The transverse-field Ising model on a polyhedron of 16 triangles and 2 quadrilaterals, at Γ = 4

With Pauli matrices on 12 sites, H = C − Γ Σ Xᵢ and C = Σ J ZᵢZⱼ over 28 bonds:
J = −1 on the path 1–2–…–12, 1–4, 1–5, 1–12, 2–9, 2–12, 3–7, 3–9, 4–7, 5–7, 5–11, 5–12, 6–8, 6–11, 7–9, 8–10, 9–12, 10–12
Bound the lowest energy E₀.

Bounds are rounded outwards (lower ones down, upper ones up), and the values g(b) are rounded down before they are summed. Errors come from the printed bounds.

C is least, −28, in 2 configurations, such as all up. So −28 − 12×4 = −76 ≤ E₀ ≤ −48, the energy with every X = 1. Give each site half of its bonds' energy, of size at most ½Σ|J|. Xᵢ anticommutes with that, so E₀ ≥ −8×√(4² + 2²) − 4×√(4² + 3²) ≥ −55.778.

No off-diagonal element is positive, so E₀ ≥ min Hψ/ψ over configurations, for any ψ > 0 (Barta). Take ψ = r^(C/2) with r = 0.867. If flipping site i raises C by 2bᵢ, then Hψ/ψ = Σ g(bᵢ) with g(b) = −b/2 − 4×0.867ᵇ, which is at least −4.699 at b = 6, −4.261 at 4, −4.007 at 2, −4 at 0, −4.322 at −2, −5.08 at −4, −6.418 at −6. The worst configuration at each value of C:
C | configurations | down spins of the worst | Hψ/ψ
−28 | 2 | {} | 4g(6) + 8g(4) ≥ −52.884
−20 | 16 | {1} | 2g(6) + 7g(4) + 2g(2) + g(−4) ≥ −52.319
−16 | 24 | {5} | g(6) + 6g(4) + 4g(2) + g(−6) ≥ −52.711
−12 | 108 | {1,3} | 8g(4) + 2g(0) + 2g(−4) ≥ −52.248
−8 | 392 | {2,5} | 4g(4) + 5g(2) + g(0) + g(−4) + g(−6) ≥ −52.577
−4 | 760 | {5,9} | 10g(2) + 2g(−6) ≥ −52.906
0 | 1192 | {3,5,8} | g(4) + 5g(2) + 3g(0) + 2g(−4) + g(−6) ≥ −52.874
4 | 1154 | {1,3,6,10} | 4g(2) + 4g(0) + 4g(−4) ≥ −52.348
8 | 440 | {2,5,7,10} | 8g(0) + 4g(−4) ≥ −52.32
12 | 8 | {1,3,5,6,9,10} | 12g(−2) ≥ −51.864
So Barta's bound is E₀ ≥ −52.906.

The eigenvector certifies −50.54094 ≤ E₀ ≤ −50.54093. It has mean X ≈ 0.91, and weight ≈ 0.038 on the 2 minima of C. Optimized Barta and Rayleigh bounds, with sizes counted after symmetry, and errors from that upper end relative to the 2.54093 that it gains below −48:
  log ψ ∝ C (1 parameter): −52.895 (93%) and −50.400 (5.5%)
  a weight per bond (3 parameters): −52.839 (90%) and −50.403 (5.4%)
  + ZᵢZⱼ at distance 2 (8 parameters, 0.1 s): −51.425 (35%) and −50.5323 (0.34%)
  + all ZᵢZⱼ (9 parameters): −51.122 (23%) and −50.5344 (0.26%)
  + any function of each bᵢ (15 parameters, 0.1 s): −50.733 (7.6%) and −50.5399 (0.041%)
Minimizing ⟨H⟩ subject only to ⟨O†O⟩ ≥ 0 needs no enumeration. It gives −50.809 (11%; 29 moments) with O spanned by 1 and single Paulis, −50.809 (11%; 72 moments) with bond ZZ too and −50.559 (0.71%; 515 moments, 2 s) with all bond strings.

The two simple lower bounds at other fields, each retuned:
Γ | anticommutation ≥ | r | Barta ≥ | E₀ ≤
0.25 | −28.17 | 0.53 | −28.19 | −28.08
1 | −30.54 | 0.674 | −30.03 | −29.33
3 | −45.82 | 0.8282 | −43.18 | −40.45
10 | −123.35 | 0.9478 | −121.59 | −120.77